The best order of 5 unequal inverse-square repellers in a linear harmonic trap

5 classical particles move on the x axis: 2 of kind A (charge q = 1, trap energy 0.5x²), 1 of kind B (charge q = 1, trap energy 0.5x² − 0.5x) and 2 of kind C (charge q = 4, trap energy 2x² − 2x). A pair at distance r adds qq′/r². Find the order in the ground state, and enclose its energy E₀.

Bounds, including the cost of other orders, are rounded outwards (lower ones down, upper ones up), and the closest rival's energy down and its slack up. Percentages come from the printed bounds.

In a fixed order each pair energy is convex in x′ − x, so it lies above its tangent at trial positions, a constant force 2qq′/r³. The particles then decouple. With G the net force on one from the others and the linear term, minimizing kx²/2 − Gx, where k = q, gives E ≥ E_trial − Σ (kx − G)²/(2k) for that whole order. Take AACCB at −2.57, −1.54, −0.17, 1.56, 3.07. For each later particle, a row gives the distance, the pair energy and the force on that particle.
A₁ | 1.03, 0.9426, 1.83 | 2.4, 0.69444, 0.579 | 4.13, 0.23451, 0.114 | 5.64, 0.03144, 0.011
A₂ | 1.37, 2.13117, 3.111 | 3.1, 0.41623, 0.269 | 4.61, 0.04705, 0.02
C₃ | 1.73, 5.34599, 6.18 | 3.24, 0.38104, 0.235
C₄ | 1.51, 1.75431, 2.324
particle | G | kx | slack
A₁ | −2.534 | −2.57 | 0.00065
A₂ | −1.57 | −1.54 | 0.00045
C₃ | −0.725 | −0.68 | 0.00025
C₄ | 6.239 | 6.24 | 1.3×10⁻⁷
B₅ | 3.09 | 3.07 | 0.00020
The rows' pair energies sum to 1.90299 + 2.59445 + 5.72703 + 1.75431, and the trap adds 9.81070. The minimum for AACCB is therefore in [21.7879, 21.7895].

trial for AACCB | lower | upper | gap/E₀
equal spacing 1.4 from −2.7, matched to the equilibrium | 11 | 24 | 60%
equilibrium rounded to 0.1 | 21.02 | 21.86 | 3.9%
equilibrium rounded to 0.01 | 21.7879 | 21.7895 | 0.0073%
equilibrium rounded to 0.001 | 21.789259 | 21.789289 | 0.00014%

The closest rival, AABCC, taken at −2.74, −1.76, −0.88, 0.36, 2.11, has the unbalanced forces −0.034, −0.028, 0.13, −0.107, 0.038, so it can't go below its energy less its slack, 22.991 − 0.012 = 22.979. Certifying all 30 orders at their equilibria, in interval arithmetic, took 0.02 s. The table has the lowest 14 and the highest two.
rank | order | spacings | E, at least
1 | AACCB | 1.02, 1.37, 1.73, 1.51 | 21.789286
2 | AABCC | 0.98, 0.89, 1.23, 1.75 | 22.99
3 | AACBC | 1.02, 1.35, 1.20, 1.23 | 23.14
4 | ABACC | 0.99, 0.85, 1.24, 1.75 | 23.42
5 | ACACB | 1.56, 1.18, 1.22, 1.50 | 23.48
6 | ACCAB | 1.58, 1.71, 1.27, 1.01 | 23.82
7 | BAACC | 0.93, 0.85, 1.24, 1.76 | 23.90
8 | ABCCA | 1.04, 1.32, 1.71, 1.44 | 24.05
9 | ACCBA | 1.58, 1.71, 1.28, 0.95 | 24.30
10 | ABCAC | 1.03, 1.31, 1.17, 1.24 | 24.40
11 | BACCA | 0.97, 1.33, 1.71, 1.44 | 24.56
12 | ACBCA | 1.56, 1.20, 1.19, 1.42 | 24.82
13 | BACAC | 0.96, 1.32, 1.18, 1.24 | 24.89
14 | ACABC | 1.54, 1.14, 0.78, 1.19 | 25.18
29 | CABAC | 1.13, 0.74, 0.73, 1.17 | 28.58
30 | CBAAC | 1.13, 0.72, 0.74, 1.17 | 28.94
The first equilibrium's energy is at most 21.789287. So 21.789286 ≤ E₀ ≤ 21.789287, and the ground state is AACCB. Any other order costs at least 1.2 more, about 5.5% of E₀.